Order of two Bloch levels at R in a tetragonal lattice with space group P4/mmm

A particle in the infinite continuum has H = −∇² + V, with

V = 0.3 C₁ + 0.2 C₂
C₁ = cos x + cos y
C₂ = cos x cos z + cos y cos z

The coordinates are the phases bᵢ·r of the cell's reciprocal basis, so ∇² = ∂x² + ∂y² + 1.5∂z², with energies in units of ħ²b₁²/2m. Reciprocal vectors G = (h, j, l) have integer entries, and |G|² = h² + j² + 1.5l².

At Bloch vector k = (1/2, 0, 1/2), sector A is even under (x, y, z) → (x, −y, z) and (x, y, −z), and odd under (−x, y, z). Sector B is even under (−x, y, z) and (x, −y, z), and odd under (x, y, −z). Bound their lowest levels, E_A and E_B, and Δ = E_B − E_A.

Bounds are rounded outwards (lower ones down, upper ones up). Percentages and bounds on Δ come from the printed numbers.

Term by term, V ≥ v = −(0.3×2 + 0.2×2) = −1.

Sector A has symmetrized waves of kinetic energy 0.625, 1.625, 2.625, …, of which ten are needed.

function | kinetic energy t | mean square
f₁ = sin(x/2) cos(z/2) | 0.625 | 1/4
f₂ = sin(x/2) cos y cos(z/2) | 1.625 | 1/8
f₃ = sin(3x/2) cos(z/2) | 2.625 | 1/4
f₄ = sin(3x/2) cos y cos(z/2) | 3.625 | 1/8
f₅ = sin(x/2) cos(3z/2) | 3.625 | 1/4
f₆ = sin(x/2) cos 2y cos(z/2) | 4.625 | 1/8
f₇ = sin(x/2) cos y cos(3z/2) | 4.625 | 1/8
f₈ = sin(3x/2) cos(3z/2) | 5.625 | 1/4
f₉ = sin(3x/2) cos y cos(3z/2) | 6.625 | 1/8
f₁₀ = sin(x/2) cos 2y cos(3z/2) | 7.625 | 1/8

C₁f₁ = −(1/2) f₁ + f₂ + (1/2) f₃
C₂f₁ = −(1/4) f₁ + (1/2) f₂ + (1/4) f₃ − (1/4) f₅ + (1/2) f₇ + (1/4) f₈
Vf₁ = −0.2 f₁ + 0.4 f₂ + 0.2 f₃ − 0.05 f₅ + 0.1 f₇ + 0.05 f₈
C₁f₂ = (1/2) f₁ − (1/2) f₂ + (1/2) f₄ + (1/2) f₆
C₂f₂ = (1/4) f₁ − (1/4) f₂ + (1/4) f₄ + (1/4) f₅ + (1/4) f₆ − (1/4) f₇ + (1/4) f₉ + (1/4) f₁₀
Vf₂ = 0.2 f₁ − 0.2 f₂ + 0.2 f₄ + 0.05 f₅ + 0.2 f₆ − 0.05 f₇ + 0.05 f₉ + 0.05 f₁₀

So f₁ has energy θ = 0.625 − 0.2 = 0.425, and squared couplings (after normalization) w₂ = 0.4²/2 = 0.08, w₃ = 0.2² = 0.04, w₅ = 0.05² = 0.0025, w₇ = 0.1²/2 = 0.005 and w₈ = 0.05² = 0.0025. Orthogonal to f₁ and f₂, H ≥ t + v ≥ 2.625 − 1 = 1.625. So E = 0.315 is a lower bound if the Schur complement of H − E on f₁ and f₂ is nonnegative. Each other function lowers that by at most the product of its couplings over t + v − E, which leaves 1/4 × [[a, b], [b, c]], with
a = 0.11 − 0.04/1.31 − 0.0025/2.31 − 0.005/3.31 − 0.0025/4.31 ≥ 0.0762
c = 0.555 − 0.0225/2.31 − 0.02125/3.31 − 0.00125/5.31 − 0.00125/6.31 ≥ 0.5384
|b| = |0.2 + 0.0025/2.31 + 0.0025/3.31| ≤ 0.2019
As a > 0 and ac ≥ b², E_A ≥ 0.315. From above, f₁ + u f₂ has energy (0.425 + 0.4 u + 0.7125 u²)/(1 + 0.5 u²), and u = −0.37 gives E_A ≤ 0.351.

Sector B starts at t = 0.625, 1.625, 2.625, …, of which ten are needed.

function | t | mean square
g₁ = cos(x/2) sin(z/2) | 0.625 | 1/4
g₂ = cos(x/2) cos y sin(z/2) | 1.625 | 1/8
g₃ = cos(3x/2) sin(z/2) | 2.625 | 1/4
g₄ = cos(3x/2) cos y sin(z/2) | 3.625 | 1/8
g₅ = cos(x/2) sin(3z/2) | 3.625 | 1/4
g₆ = cos(x/2) cos 2y sin(z/2) | 4.625 | 1/8
g₇ = cos(x/2) cos y sin(3z/2) | 4.625 | 1/8
g₈ = cos(3x/2) sin(3z/2) | 5.625 | 1/4
g₉ = cos(3x/2) cos y sin(3z/2) | 6.625 | 1/8
g₁₀ = cos(x/2) cos 2y sin(3z/2) | 7.625 | 1/8

C₁g₁ = (1/2) g₁ + g₂ + (1/2) g₃
C₂g₁ = −(1/4) g₁ − (1/2) g₂ − (1/4) g₃ + (1/4) g₅ + (1/2) g₇ + (1/4) g₈
Vg₁ = 0.1 g₁ + 0.2 g₂ + 0.1 g₃ + 0.05 g₅ + 0.1 g₇ + 0.05 g₈
C₁g₂ = (1/2) g₁ + (1/2) g₂ + (1/2) g₄ + (1/2) g₆
C₂g₂ = −(1/4) g₁ − (1/4) g₂ − (1/4) g₄ + (1/4) g₅ − (1/4) g₆ + (1/4) g₇ + (1/4) g₉ + (1/4) g₁₀
Vg₂ = 0.1 g₁ + 0.1 g₂ + 0.1 g₄ + 0.05 g₅ + 0.1 g₆ + 0.05 g₇ + 0.05 g₉ + 0.05 g₁₀

Here θ = 0.625 + 0.1 = 0.725, and w₂ = 0.2²/2 = 0.02, w₃ = 0.1² = 0.01, w₅ = 0.05² = 0.0025, w₇ = 0.1²/2 = 0.005 and w₈ = 0.05² = 0.0025. Keeping g₁ and g₂, with E = 0.691 below 2.625 − 1:
a = 0.034 − 0.01/0.934 − 0.0025/1.934 − 0.005/2.934 − 0.0025/3.934 ≥ 0.0196
c = 0.517 − 0.0075/1.934 − 0.00625/2.934 − 0.00125/4.934 − 0.00125/5.934 ≥ 0.5105
|b| = |0.1 − 0.0025/1.934 − 0.0025/2.934| ≤ 0.0979
As a > 0 and ac ≥ b², E_B ≥ 0.691. From above, g₁ + u g₂ has energy (0.725 + 0.2 u + 0.8625 u²)/(1 + 0.5 u²), and u = −0.2 gives E_B ≤ 0.706.

So far 0.34 ≤ Δ ≤ 0.391, which already puts A lower. Now let P project on a sector's n functions of least kinetic energy, listed above or not. Ritz's upper bound ignores the rest. Schur's lower bound keeps the couplings to them, but lowers V to −1 among them. Aronszajn's lowers W = V + 1 ≥ 0 to WP(PWP)⁻¹PW, and also bounds the second level, which Temple's inequality needs.

sector | n | Ritz (upper) | Schur | Aronszajn | Temple | (upper − best lower)/splitting | time
A | 1 | 0.43 | 0.20 | 0.24 | 0.12 | 51% | 4 ms
A | 3 | 0.3342 | 0.3260 | 0.3266 | 0.3140 | 2.1% | 4 ms
A | 7 | 0.32845 | 0.32756 | 0.32758 | 0.32489 | 0.23% | 4 ms
A | 17 | 0.3277010 | 0.3276985 | 0.3276986 | 0.3276798 | 0.00065% | 5 ms
B | 1 | 0.73 | 0.52 | 0.53 | 0.30 | 54% | 4 ms
B | 3 | 0.7003 | 0.6972 | 0.6972 | 0.6918 | 0.84% | 4 ms
B | 7 | 0.69873 | 0.69807 | 0.69807 | 0.69618 | 0.18% | 5 ms
B | 17 | 0.69818910 | 0.69818853 | 0.69818853 | 0.69818357 | 0.00015% | 5 ms

Hence 0.37048753 ≤ Δ ≤ 0.37049050, and A is lower. Among all the levels at this k (uncertified), E_A is band 1 and E_B is band 3.

First-order perturbation theory gives Δ = 0.3. Second order gives 0.425 − 0.08/1 − 0.04/2 − 0.0025/3 − 0.005/4 − 0.0025/5 ≈ 0.32242 for A, which is provably too low, by about 1.4% of |Δ|. For B it gives 0.725 − 0.02/1 − 0.01/2 − 0.0025/3 − 0.005/4 − 0.0025/5 ≈ 0.69742, which is provably too low, by about 0.21% of |Δ|.

Against E_A ≈ 0.327699 (from a more precise calculation), at n = 7 the Ritz value, 0.328444, is 0.000745 too high and the Schur bound, 0.327566, is 0.000133 too low. The omitted part of the state has mean kinetic energy 5.9 and mean potential −0.2 (uncertified), where the bound assumes −1. Giving every omitted function the least of their kinetic energies, 5.625, makes the Schur bound 0.327500, which multiplies its error by 1.5.